Ising model on the fcc lattice, with J₁, J₃, J₄, J₅ and h

The infinite fcc lattice consists of the integer points (x, y, z) with x + y + z even, with metric R² = x² + y² + z². Each site has a spin σ = ±1, and H = Σ J σᵢσⱼ − Σ h σᵢ, counting each pair once, with couplings labelled by symmetry class.

class | R² | example | pairs per site
1 | 2 | (0,0,0) to (1,1,0) | 6
3 | 6 | (0,0,0) to (2,1,1) | 12
4 | 8 | (0,0,0) to (2,2,0) | 6
5 | 10 | (0,0,0) to (3,1,0) | 12

Bound the ground-state energy per site, E₀, for (J₁, J₃, J₄, J₅, h) = (3, 1, 2, 2, 1), (4, −1, 1, 1, 67), (6, 1, 2, 1, 42) and (−6, −1, 5, 2, 45).

With spatial averages M = ⟨σ⟩ and C = ⟨σᵢσⱼ⟩, the energy per site is E = 6J₁C₁ + 12J₃C₃ + 6J₄C₄ + 12J₅C₅ − hM. An inequality that holds in every state of a small cluster can be averaged over all the cluster's symmetry images. That makes it a linear constraint on these moments in any configuration, periodic or not. Below, a, b, c, … are the values on a cluster's sites, in order, and brackets give the classes of their pairs. Each step adds a constraint that the last optimum violates, and minimizes E again. The steps were picked from a wider search, with the final certificate known.

For (3, 1, 2, 2, 1), E = −M + 18C₁ + 12C₃ + 12C₄ + 24C₅. Term by term, E ≥ −67 at the moments (M, C₁, C₃, C₄, C₅) = (1, −1, −1, −1, −1).
On the pair a (0,0,0), b (2,1,1) [in class 3], L₁ = ⟨(1−a)(1−b)⟩ = 1 − 2M + C₃ ≥ 0. It was −2 at the last optimum; now linear programming gives E ≥ −66 at (0, −1, −1, −1, −1).
On the triangle a (0,0,0), b (3,1,0), c (1,3,0) [bc in class 4; ab, ac in 5], ⟨(a+b+c)²⟩ = 3 + 2C₄ + 4C₅ ≥ 1, as the sum is odd, so L₂ = 1 + C₄ + 2C₅ ≥ 0. It was −2; now E ≥ −42 at (0, −1, −1, −1, 0).
On (0,0,0), (1,1,0), (1,0,1) [all pairs in class 1], (a+b+c)² ≥ 1 gives L₃ = 1 + 3C₁ ≥ 0. It was −2; now E ≥ −30 at (0, −1/3, −1, −1, 0).
On (1,2,−1), (0,0,0), (2,1,1) [all pairs in class 3], (a+b+c)² ≥ 1 gives L₄ = 1 + 3C₃ ≥ 0. It was −2; now E ≥ −67/3 at (1/3, −1/3, −1/3, −1, 0).
On (2,0,0), (0,2,0), (0,0,2) [all pairs in class 4], (a+b+c)² ≥ 1 gives L₅ = 1 + 3C₄ ≥ 0. It was −2, but (1/3, −1/3, −1/3, −1/3, −1/3) still reaches −67/3.
On the tetrahedron a (0,0,0), b (3,1,0), c (3,0,1), d (0,1,1) [ad, bc in 1; ab, ac, bd, cd in 5], ⟨(a+b+c+d−1)²⟩ = 5 − 8M + 4C₁ + 8C₅ ≥ 1, so L₆ = 1 − 2M + C₁ + 2C₅ ≥ 0. It was −2/3; now E ≥ −22 at (0, −1/3, −1/3, −1/3, −1/3).
On a (1,−1,0), b (0,0,0), c (3,1,0), d (3,0,1), e (0,1,1), add these lines, whose means follow the arrows:
  ab + be + cd → 3C₁
  ad + ae → 2C₃
  ac → C₄
  bc + bd + ce + de → 4C₅
Over 2⁵ states the least sum is −2, so L₇ = 2 + 3C₁ + 2C₃ + C₄ + 4C₅ ≥ 0. It was −4/3; now E ≥ −43/3 at (1/3, −1/3, −1/3, −1/3, 0).
On the regular tetrahedron a (0,0,0), b (2,2,0), c (2,0,2), d (0,2,2) [all pairs in class 4], ⟨(a+b+c+d−1)²⟩ = 5 − 8M + 12C₄ ≥ 1, so L₈ = 1 − 2M + 3C₄ ≥ 0. It was −2/3; now E ≥ −14 at (0, −1/3, −1/3, −1/3, 0).
The certificate is E + 14 = (3/2)L₅ + 6L₇ + (1/2)L₈, in which no term is negative. From above, a search of periodic cells suggests σ = −1 only where 2x + z ≡ 0, 1 mod 4 (4-site cell, chalcopyrite-like order). Per cell 16 of 24, 16 of 48, 16 of 24 and 32 of 48 pairs are antiparallel, and the moments are (0, −1/3, 1/3, −1/3, −1/3), so E₀ = −14.
Relative to the ordering energy (a uniformly random configuration’s energy minus this one’s), 14, the gap went 379%, 371%, 200%, 114%, 60%, 60%, 57%, 2.4%, 0, and dropping one constraint reopens it to 21% (L₅), 57% (L₇) or 2.4% (L₈). The simpler choice of σ = −1 only where y ≡ 0 mod 2 (2-site cell, L1₀ order) has moments (0, −1/3, −1/3, 1, −1/3), so the certificate's nonzero terms are L₅ = 4 and L₈ = 4, and it lies (3/2)·4 + (1/2)·4 = 8 above the lower bound.

For (4, −1, 1, 1, 67), E = −67M + 24C₁ − 12C₃ + 6C₄ + 12C₅. With L₁ to L₈, E ≥ −77 at (1, −1/3, 1, 1/3, 2/3).
On (0,0,0), (1,1,0) [in class 1], L₉ = ⟨(1−a)(1−b)⟩ = 1 − 2M + C₁ ≥ 0. It was −4/3; now E ≥ −53 at (1, 1, 1, 1/3, 0).
On (0,0,0), (3,1,0) [in class 5], L₁₀ = ⟨(1−a)(1−b)⟩ = 1 − 2M + C₅ ≥ 0. It was −1; now E ≥ −91/2 at (1/2, 0, 1, 0, 0).
On (0,0,0), (3,1,0), (1,2,1) [ac, bc in 3; ab in 5], (a+b−c)² ≥ 1 gives L₁₁ = 1 − 2C₃ + C₅ ≥ 0. It was −1; now E ≥ −41 at (1, 1, 1, 1/3, 1).
On (0,0,0), (2,2,0) [in class 4], L₁₂ = ⟨(1−a)(1−b)⟩ = 1 − 2M + C₄ ≥ 0. It was −2/3; now E ≥ −79/2 at (1/2, 0, 1/2, 0, 0).
On the tetrahedron a (0,1,−1), b (0,0,0), c (3,1,0), d (1,2,1) [ab in 1; ad, bd, cd in 3; ac, bc in 5], ⟨(a+b+c−d−1)²⟩ = 5 − 4M + 2C₁ − 6C₃ + 4C₅ ≥ 1, so L₁₃ = 2 − 2M + C₁ − 3C₃ + 2C₅ ≥ 0. It was −1/2; now E ≥ −75/2 at (1/2, 0, 1/3, 0, 0).
On a (1,0,−1), b (0,1,−1), c (1,−1,0), d (2,0,0), e (−1,1,0), f (0,2,0), g (0,−1,1), k (−1,0,1), l (2,1,1), m (1,2,1), o (0,0,2), p (1,1,2) [ab, ac, ad, be, bf, cd, cg, dl, ef, ek, fm, gk, go, ko, lm, lp, mp, op in 1; ae, af, ag, al, bc, bd, bk, bm, ck, cl, co, dg, dm, dp, eg, em, eo, fk, fl, fp, gp, kp, lo, mo in 3; ak, am, bg, bl, ce, cp, df, do, ep, fo, gl, km in 4; ao, ap, bo, bp, cf, cm, de, dk, el, fg, gm, kl in 5], ⟨(a+b+c+d+e+f+g+k+l+m+o+p−7)²⟩ = 61 − 168M + 36C₁ + 48C₃ + 24C₄ + 24C₅ ≥ 1, so L₁₄ = 5 − 14M + 3C₁ + 4C₃ + 2C₄ + 2C₅ ≥ 0. It was −2/3; now E ≥ −299/8 at (5/8, 1/4, 1/2, 1/4, 1/4).
The certificate is E + 299/8 = (307/16)L₉ + (25/8)L₁₀ + (45/8)L₁₂ + (17/4)L₁₃ + (3/16)L₁₄. Take σ = −1 only at (0,0,0), (0,2,0), (2,3,1), (1,1,2), (3,1,2), (2,3,3), with periods (4,0,0), (0,4,0), (0,0,4) (32-site cell). Per cell 72 of 192, 96 of 384, 72 of 192 and 144 of 384 pairs are antiparallel, which matches the optimum, so E₀ = −299/8.
Relative to the ordering energy, 299/8, the gap went 106%, 42%, 22%, 9.7%, 5.7%, 0.33%, 0, and dropping one constraint reopens it to 35% (L₉), 1.7% (L₁₀), 9.7% (L₁₂), 5.7% (L₁₃) or 0.33% (L₁₄). The simpler choice of σ = +1 everywhere has moments (1, 1, 1, 1, 1), so the certificate's nonzero term is L₁₄ = 2, and it lies (3/16)·2 = 3/8 above the lower bound.

For (6, 1, 2, 1, 42), E = −42M + 36C₁ + 12C₃ + 12C₄ + 12C₅. With L₁ to L₁₄, E ≥ −26 at (1/5, −1/3, −2/15, −1/5, −2/15).
On the regular tetrahedron a (0,0,0), b (1,1,0), c (1,0,1), d (0,1,1) [all pairs in class 1], ⟨(a+b+c+d−1)²⟩ = 5 − 8M + 12C₁ ≥ 1, so L₁₅ = 1 − 2M + 3C₁ ≥ 0. It was −2/5; now E ≥ −23 at (1/6, −2/9, −1/3, −2/9, −1/9).
On a (2,0,0), b (1,1,0), c (0,2,0), d (1,0,1), e (0,1,1), f (0,0,2) [ab, ad, bc, bd, be, ce, de, df, ef in 1; ae, bf, cd in 3; ac, af, cf in 4], ⟨(a+b+c+d+e+f−1)²⟩ = 7 − 12M + 18C₁ + 6C₃ + 6C₄ ≥ 1, so L₁₆ = 1 − 2M + 3C₁ + C₃ + C₄ ≥ 0. It was −5/9; now E ≥ −58/3 at (1/3, −1/9, 1/9, −1/9, −1/9).
On the sites of L₁₄, ⟨(a+b+c+d+e+f+g+k+l+m+o+p−3)²⟩ = 21 − 72M + 36C₁ + 48C₃ + 24C₄ + 24C₅ ≥ 1, so L₁₇ = 5 − 18M + 9C₁ + 12C₃ + 6C₄ + 6C₅ ≥ 0. It was −2; now E ≥ −53/3 at (1/6, −2/9, 2/9, −2/9, −2/9).
The certificate is E + 53/3 = (7/2)L₆ + (5/3)L₈ + (19/3)L₁₅ + 2L₁₆ + (5/6)L₁₇. Take σ = −1 only where 3y + 2z ≡ 0, 1, 4, 5, 8 mod 12 (12-site cell). Per cell 44 of 72, 56 of 144, 44 of 72 and 88 of 144 pairs are antiparallel, which matches the optimum, so E₀ = −53/3.
Relative to the ordering energy, 53/3, the gap went 47%, 30%, 9.4%, 0, and dropping one constraint reopens it to 4.4% (L₆), 4.7% (L₈), 10% (L₁₅), 1.3% (L₁₆) or 9.4% (L₁₇). As M = 1/6 + (1/4)L₆ − (1/6)L₈ − (5/6)L₁₅ + L₁₆ − (1/12)L₁₇, any configuration within ε of E₀ has 1/6 − (5/38)ε ≤ M ≤ 1/6 + (1/2)ε.

For (−6, −1, 5, 2, 45), E = −45M − 36C₁ − 12C₃ + 30C₄ + 24C₅. With L₁ to L₁₇, E ≥ −468/7 at (2/7, 1, 2/7, −1/7, −3/7).
On a (0,0,−2), b (0,−1,−1), c (0,−2,0), d (−2,0,0), e (2,0,0), f (−1,1,0), g (1,1,0), k (0,2,0), l (−1,0,1), m (1,0,1), o (0,0,2), add:
  −4(a + c + d + e + k + o) → −24M
  −(df + dl + eg + em + fk + gk + lo + mo) − 2(ab + bc) → −12C₁
  −(bf + bg + bl + bm + fm + gl) → −6C₃
  2(ac + ko) + ad + ae + cd + ce + dk + do + ek + eo → 12C₄
  2(bk + bo) + al + am + cf + cg + dg + dm + ef + el → 12C₅
Over 2¹¹ states the least sum is −18, so L₁₈ = 3 − 4M − 2C₁ − C₃ + 2C₄ + 2C₅ ≥ 0. It was −11/7; now E ≥ −101/2 at (−1/6, 1, 1/3, −1/3, −1/3).
On a (0,1,−1), b (−2,0,0), c (2,0,0), d (−1,1,0), e (1,1,0), f (0,2,0), g (0,−1,1), k (−1,0,1), l (1,0,1), m (−2,1,1), o (2,1,1), p (0,0,2), add:
  −2(a + b + c + f + g + m + o + p) → −16M
  −(ad + ae + bd + bk + ce + cl + df + dm + ef + eo + gk + gl + km + kp + lo + lp) → −16C₁
  −2(dl + ek) → −4C₃
  am + ao + bf + bp + cf + cp + gm + go → 8C₄
  2(ap + fg) + be + bl + cd + ck + do + em + ko + lm → 12C₅
Over 2¹² states the least sum is −16, so L₁₉ = 4 − 4M − 4C₁ − C₃ + 2C₄ + 3C₅ ≥ 0. It was −4/3; now E ≥ −93/2 at (1/2, 1, 1, 0, 1).
On a (1,0,−1), b (0,1,−1), c (1,−1,0), d (0,0,0), e (−1,1,0), f (2,2,0), g (0,−1,1), k (−1,0,1), l (2,1,1), m (1,2,1), o (2,0,2), p (1,1,2), r (0,2,2), add:
  2(l + m + p) − (a + b + c + e + g + k) − 3d − 9(f + o + r) → −30M
  −(ad + bd + cd + de + dg + dk) − 2(fl + fm + lo + mr + op + pr) → −18C₁
  −2(dl + dm + dp + fp + lr + mo) → −12C₃
  6(fo + fr + or) + 3(df + do + dr) + ak + bg + ce → 30C₄
  ap + bp + cm + el + gm + kl → 6C₅
Over 2¹³ states the least sum is −24, so L₂₀ = 4 − 5M − 3C₁ − 2C₃ + 5C₄ + C₅ ≥ 0. It was −5/2; now E ≥ −9423/233 at (109/233, 135/233, −15/233, −5/233, 13/233).
On a cluster of 19 sites, optimized weights (not listed), checked on all 2¹⁹ states, give L₂₁ = 20 − 29M − 15C₁ + 18C₄ + 12C₅ ≥ 0. It was −460/233; now E ≥ −522/13 at (4/13, 14/39, 3/13, −5/39, −11/39).
On a (0,0,0), b (2,0,0), c (1,1,0), d (0,2,0), e (2,2,0), f (1,0,1), g (0,1,1), k (2,1,1), l (1,2,1), m (0,0,2), o (2,0,2), p (1,1,2), r (0,2,2), s (2,2,2), add:
  4(c + f + g + k + l + p) − 7(a + b + d + e + m + o + r + s) → −32M
  −2(ac + af + ag + bc + bf + bk + cd + ce + dg + dl + ek + el + fm + fo + gm + gr + ko + ks + lr + ls + mp + op + pr + ps) → −48C₁
  −2(ak + al + ap + bg + bl + bp + cm + co + cr + cs + df + dk + dp + ef + eg + ep + fr + fs + go + gs + km + kr + lm + lo) → −48C₃
  7(ae + ao + ar + bd + bm + bs + dm + ds + eo + er + ms + or) → 84C₄
  4(cp + fl + gk) − (ab + ad + am + be + bo + de + dr + es + mo + mr + os + rs) → 0, in a further class 2, with R² = 4
Over 2¹⁴ states the least sum is −44, so L₂₂ = 11 − 8M − 12C₁ − 12C₃ + 21C₄ ≥ 0. It was −16/13; now E ≥ −4134/103 at (52/103, 54/103, 25/103, 11/103, 5/103).
The certificate is E + 4134/103 = (117/206)L₁₈ + (1233/206)L₁₉ + (543/206)L₂₀ + (39/206)L₂₁ + (3/206)L₂₂. Take σ = +1 everywhere. Per cell 0 of 6, 0 of 12, 0 of 6 and 0 of 12 pairs are antiparallel, and the moments are (1, 1, 1, 1, 1), so −4134/103 ≤ E₀ ≤ −39. The gap, (39/206)·6 = 117/103, comes from L₂₁ = 6. The search did not close it.
Relative to the ordering energy, 39, the gap went 71%, 29%, 19%, 3.7%, 3.0%, 2.9%, and dropping one constraint widens it to 3.0% (L₁₈), 22% (L₁₉), 3.6% (L₂₀), 3.7% (L₂₁) or 3.0% (L₂₂).

The searches whose results were kept took 6 s.